The 4sσ level of FHe¹⁰⁺ at R = 1.2 bohr

An electron in ℝ³ has H = −½Δ − 9/r_A − 2/r_B in atomic units, with A and B fixed 1.2 apart. In ξ = (r_A+r_B)/1.2 and η = (r_B−r_A)/1.2, 4sσ has axial angular momentum m = 0, 3 nodes in ξ and no node in η. We enclose the 4sσ eigenvalue E.

Bounds are rounded outwards (lower ones down, upper ones up). Gaps and percentages come from the printed numbers, unless stated otherwise.

At R = 0 the level is the 4s state of charge 11, at −121/32. At large R, 4sσ becomes A's n = 4 parabolic state with n₁ = 3, n₂ = 0, at −81/32.

With E = −(25/18)p², 2r_Ar_B(H−E) splits into
X = −∂(ξ²−1)∂ + p²(ξ²−1) − 13.2ξ on ξ > 1 and Y = −∂(1−η²)∂ + p²(1−η²) − 8.4η on |η| < 1.
Let α be X's fourth eigenvalue, and β Y's lowest. Both grow with p, and they cancel at the p of 4sσ. So any p and λ with α ≥ λ ≥ −β prove E ≥ −(25/18)p², and the reverse inequalities prove the reverse.

For a lower bound take p = 1.52 and λ = 4.2, and put ν = 13.2/2p = 165/38 and x = 3.04(ξ−1). Expand in Laguerre functions, f = e^(−x/2) Σ cₖLₖ(x). X is the diagonal 6.08(k+1/2) − ν(ν−1) − 13.2, plus D†D with D = x d/dx + x/2 − 127/38. D†D is a sum of squares that link neighbouring k. Dropping the squares that reach k ≥ 5 can only lower X − 4.2. It leaves a diagonal tail ≥ 1.52 and this form, exact in the proof and rounded here:
−28.87c₀² − 22.79c₁² − 16.71c₂² − 10.63c₃² − 4.552c₄² + (3.342c₀ + c₁)² + (2.342c₁ + 2c₂)² + (1.342c₂ + 3c₃)² + (0.3421c₃ + 4c₄)².
Gaussian elimination, here and below on the exact form, gives the pivots −17.7 (c₀), −15.7 (c₁), −9.51 (c₂), 0.190 (c₃), 1.58 (c₄). Each negative one counts an eigenvalue under λ, and with 3 negative pivots, α ≥ 4.2.

On series Σ (2l+1)uₗPₗ(η) of Legendre polynomials, Y + 4.2 has the form Σ [(2l+1)(l²+l−4.2)uₗ² + 8.4(l+1)(uₗ−uₗ₊₁)² + 2.3104(l+1)(l+2)(uₗ−uₗ₊₂)²/(2l+3)]. Dropping the squares that reach l ≥ 4 leaves a tail ≥ 15.8 and this symmetric 4×4 band matrix:
l | diagonal | to l+1 | to l+2 | pivot
0 | 5.740 | −8.4 | −1.540 | 5.74
1 | 21.37 | −16.8 | −2.772 | 9.08
2 | 52.54 | −25.2 | – | 12.1
3 | 82.57 | – | – | 2.51
With no negative pivot, β ≥ −4.2 and E ≥ −(25/18)(1.52)² ≥ −3.209.

For an upper bound keep every square, but set the coefficients with k ≥ 5 or l ≥ 4 to zero, which can only raise α and β. At p = 1.51, λ = 3.95 and ν = 660/151, X − 3.95 gives
−28.86c₀² − 22.82c₁² − 16.78c₂² − 10.74c₃² − 4.704c₄² + (3.371c₀ + c₁)² + (2.371c₁ + 2c₂)² + (1.371c₂ + 3c₃)² + (0.3709c₃ + 4c₄)² + (−0.6291c₄)²,
with pivots −17.5 (c₀), −15.6 (c₁), −9.46 (c₂), 0.182 (c₃), −0.392 (c₄), so α < 3.95. Y + 3.95 gives Σ [(2l+1)(l²+l−4.45)uₗ² + 8.4(l+1)(uₗ−uₗ₊₁)² + 2.2801(l+1)(l+2)(uₗ−uₗ₊₂)²/(2l+3)], which is about −2.4 at (u₀, u₁, u₂, u₃) = (11, 7, 3, 1). So β < −3.95 and E < −3.166.

Keeping N Laguerre and L Legendre terms, and tuning p, gives these bounds on E. The spreads are the distances between the two bounds on α, and on β, at the true p.
N | L | α spread | β spread | lower | upper | gap/(−E) | time
0 | 0 | – | – | −5.85 | none | – | 5 ms
5 | 2 | 0.005 | 4 | −3.65 | −2.99 | 21% | 7 ms
5 | 4 | 0.005 | 0.2 | −3.205 | −3.172 | 1.0% | 8 ms
5 | 6 | 0.005 | 0.0008 | −3.17636 | −3.17547 | 0.028% | 7 ms
6 | 8 | 0.0005 | 6×10⁻⁷ | −3.176202 | −3.176133 | 0.0022% | 7 ms
8 | 8 | 8×10⁻⁶ | 6×10⁻⁷ | −3.1761872 | −3.1761858 | 4.4×10⁻⁵% | 7 ms
10 | 8 | 3×10⁻⁷ | 6×10⁻⁷ | −3.17618674 | −3.17618661 | 4.1×10⁻⁶% | 7 ms
The first row, with no squares, solves 14p + 6.6/p − 43.56/p² = 21.6. With long cuts but one whole group of squares omitted, the bound is −4.78 without D†D (50% too low), −3.62 without 8.4(1−η) (14% too low) and −3.30 without p²(1−η²) (3.9% too low).

Uncertified, the eigenfunctions of X and Y for 4sσ have ⟨ξ⟩ = 2.710, ⟨ξ²⟩ = 10.34, ⟨η⟩ = 0.787 and ⟨η²⟩ = 0.662. So ⟨1/r_A⟩ = (5/3)(2.710 + 0.787)/(10.34 − 0.662) = 0.602, ⟨1/r_B⟩ = (5/3)(2.710 − 0.787)/(10.34 − 0.662) = 0.331. Their unrounded values give ⟨−½Δ⟩ = 2.91 and, by the virial theorem, dE/dR = 0.23.

Changing the number of ξ nodes from 3, cuts that reach a gap of 0.01% before rounding give:
level | ξ, η nodes | p | N | L | E
1sσ | 0, 0 | 5.5 | 2 | 10 | [−42.169, −42.167]
2sσ | 1, 0 | 2.9 | 3 | 8 | [−11.415, −11.413]
3sσ | 2, 0 | 2.0 | 5 | 7 | [−5.4069, −5.4068]
4sσ | 3, 0 | 1.5 | 6 | 6 | [−3.1764, −3.1761]
5sσ | 4, 0 | 1.2 | 8 | 6 | [−2.0946, −2.0945]
Written as −121/(2(n−δ)²), their midpoints have the quantum defects δ ≈ −0.198, −0.302, −0.345, −0.364 and −0.374.